Weighted cluster bounds for the pair-hopping model on the decorated honeycomb lattice at n = 3/10

Spin-½ electrons move on an infinite two-dimensional lattice with sites A, B, C, D and E in each cell. Each cell's bonds, with the far end's cell offset in brackets, are A–C, B–C, B–D, B–E, D–A(1,0), E–A(0,1). Coordination numbers are 3 for A and B, and 2 for C, D and E.

  H = Σ_bonds [−t T_ij − W P_ij],

with T_ij = Σ_σ (c†_iσ c_jσ + h.c.), n_i = n_i↑ + n_i↓ and P_ij = c†_i↑ c†_i↓ c_j↓ c_j↑ + h.c. Here t = 1 and W = 0.5. There are n = 3/10 electrons per site, or 3/2 per cell, and e is the ground-state energy per site. How well do clusters of 2 to 8 sites bound e from below?

Bounds are rounded outwards (lower ones down, upper ones up), and levels are rounded down unless marked “about”; a tiny safety margin can shift even round values. Unless stated otherwise, gaps and percentages come from the printed numbers.

Single bonds. Sharing each site's terms equally among its bonds writes H − μ Σ n_i, with μ = −2.8, as a sum of two-site operators h.
  6 per cell (1 = A, 2 = C): h = −T_12 − 0.5 P_12 + (14/15) n_1 + 1.4 n_2. Its covalent and two ionic singlets form [[7/3, −√2, −√2], [−√2, 28/15, −0.5], [−√2, −0.5, 2.8]]. With N = 0 to 4 electrons the lowest levels are 0, 7/6 − (1/30)√949 ≥ 0.1398, 0.0238, 3.5 − (1/30)√949 ≥ 2.4731 and 14/3.
A cell has ⟨Σ n_i⟩ = 1.5, so e ≥ [6 × (0) − 2.8 × 1.5]/5 = −0.8400.

Upper bounds come from trial states. Uncorrelated sites, filled at random, have energy 0. A BCS state (on-site pair amplitudes up to 0.10) gives e ≤ −0.6849. Separate strips holding 23/24 of the bonds, in matrix-product states of bond dimension 120, give e ≤ −0.6744. A gap is the distance from a lower bound to −0.6849, relative to the energy 0.6849 gained over the uncorrelated sites.

Anderson's clusters. Averaging a ground state over the lattice's symmetries keeps its energy and gives equivalent terms equal means. The equivalent sites are A ~ B and C ~ D ~ E. So if a cluster operator h has the same total coefficient, for each type of term, as one cell of H − μ Σ n_i, then 5e − 1.5μ = ⟨h⟩, which is at least the lowest level λ of h over all sectors of particle number and Sᶻ. Each bound has its own best μ, and a cluster's means refer to a mixture of the lowest states of h with the right density. The table gives the lower bound on e when each total is shared equally, and when the shares are optimized. Sites are named by position, so B10 is site B of cell (1,0).
row | sites | shape | bonds | largest sector | equal weights | optimized | gap | seconds
(a) | B00 C00 D00 | path | 2 | 9 | −0.8074 | −0.8074 | 18% | <0.1
(b) | A00 B00 C00 | path | 2 | 9 | −0.7995 | −0.7995 | 17% | <0.1
(c) | B00 C00 D00 E00 | star | 3 | 36 | −0.7931 | −0.7931 | 16% | <0.1
(d) | A00 B00 C00 D00 E00 | tree | 4 | 100 | −0.8945 | −0.7799 | 14% | 0.2
(e) | A00 B00 C00 D00 E00 A01 | tree | 5 | 400 | −0.9105 | −0.7726 | 13% | 0.5
(f) | B01 C01 D01 E01 E10 A11 C11 | tree | 6 | 1225 | −0.8199 | −0.7711 | 13% | 0.9
(g) | A00 B00 C00 D00 E00 A01 A10 | tree | 6 | 1225 | −0.8664 | −0.7532 | 10% | 1
(h) | B00 C00 D00 E00 A01 C01 A10 C10 | tree | 7 | 4900 | −0.8255 | −0.7525 | 9.9% | 11
(i) | A01 B01 C01 D01 E01 E10 A11 C11 | tree | 7 | 4900 | −0.8472 | −0.7503 | 9.5% | 11
With equal weights (d), (e), (f), (g), (h) and (i) each lose to some smaller cluster. Optimized, (d) with 5 sites beats every equal-weight row.

Number the sites as listed, from 1. Row (d) has bonds 13 23 24 25. Its optimized weights, at μ = −2.6, round to
  h = −0.43 T_13 − 2.17 T_23 − 3.4(T_24 + T_25)/2 + 0.48 P_13 − 1.87 P_23 − 1.61(P_24 + P_25)/2 + 0.13 n_1 + 5.07 n_2 + 3.45 n_3 + 4.35(n_4 + n_5)/2.
With 0, 1, 2, … electrons the lowest levels are about 0.000, 0.005, −0.00006, 0.16, 0.31, 2.51, 4.65, 7.64, 10.40, 18.62, 26.00. The proved minimum gives e ≥ [−0.0001 − 2.6 × 1.5]/5 ≥ −0.7801. A separate certificate, not shown, has less rounded coefficients, and its own minimum over all particle numbers gives −0.7799.

Row (e) has bonds 13 23 24 25 56. Its optimized weights, at μ = −2.58, round to
  h = −1.54(T_13 + T_56)/2 − 3.48(T_23 + T_25)/2 − 0.98 T_24 − 0.21(P_13 + P_56)/2 − 2.38(P_23 + P_25)/2 − 0.41 P_24 + 1.13(n_1 + n_6)/2 + 4.03 n_2 + 6.54(n_3 + n_5)/2 + 1.2 n_4.
The levels are about 0.000, 0.08, 0.008, 0.36, 0.71, 1.42, 2.07, 3.93, 5.60, 9.13, 12.54, 19.51, 25.80. The proved minimum gives e ≥ [−0.0001 − 2.58 × 1.5]/5 ≥ −0.7741. A separate certificate with less rounded coefficients gives −0.7726.

Row (g) has bonds 13 23 24 25 47 56. In its certificate, at μ = −2.04, h is the sum over rows of the coefficient times the average of the operators.
operators | equal share | mean at equal shares (uncertified) | optimized coefficient, rounded
T_ij, total −6:
  T_13, T_47, T_56 | 1/2 | 0.35 | −2.32
  T_23, T_24, T_25 | 1/2 | 0.99 | −3.68
P_ij, total −3:
  P_13, P_47, P_56 | 1/2 | 0.04 | −0.29
  P_23, P_24, P_25 | 1/2 | 0.18 | −2.71
n_i on A and B, total 4.08:
  n_1, n_6, n_7 | 3/4 | 0.12 | 0.94
  n_2 | 1/4 | 0.92 | 3.14
The terms that leave no choice add 6.12(n_3 + n_4 + n_5)/3.
The levels are about 0.00, −0.28, −0.706, −0.693, −0.706, −0.689, −0.697, 0.13, 0.83, 3.22, 5.43, 7.89, 10.18, 15.56, 20.40. The proved minimum gives e ≥ [−0.7059 − 2.04 × 1.5]/5 ≥ −0.7532. Equal weights let ⟨n_2⟩ exceed ⟨n_1⟩ by 0.80, and the optimum brings both to about 0.35.

Reweighting (g) gains 0.1132, or 62% of its gap at equal weights. By the unrounded bounds of separate runs, reweighting only n_i gives 96% of that gain, only T_ij gives 86% and only P_ij gives 51%. Reweighting all but n_i gives 86%, all but T_ij gives 99% and all but P_ij gives 98%.

The gap 0.0683 of (g) splits among the terms of H by the difference of their uncertified means:
term | coefficient per site | mean in the bound | in the best trial state | part of the gap
T_ij | −1.2 | 0.5904 | 0.5446 | 0.055
P_ij | −0.6 | 0.0744 | 0.0524 | 0.013

Result: −0.7503 ≤ e ≤ −0.6849, a gap of 9.5%. The lower bound comes from row (i), by a separate certificate that is not shown.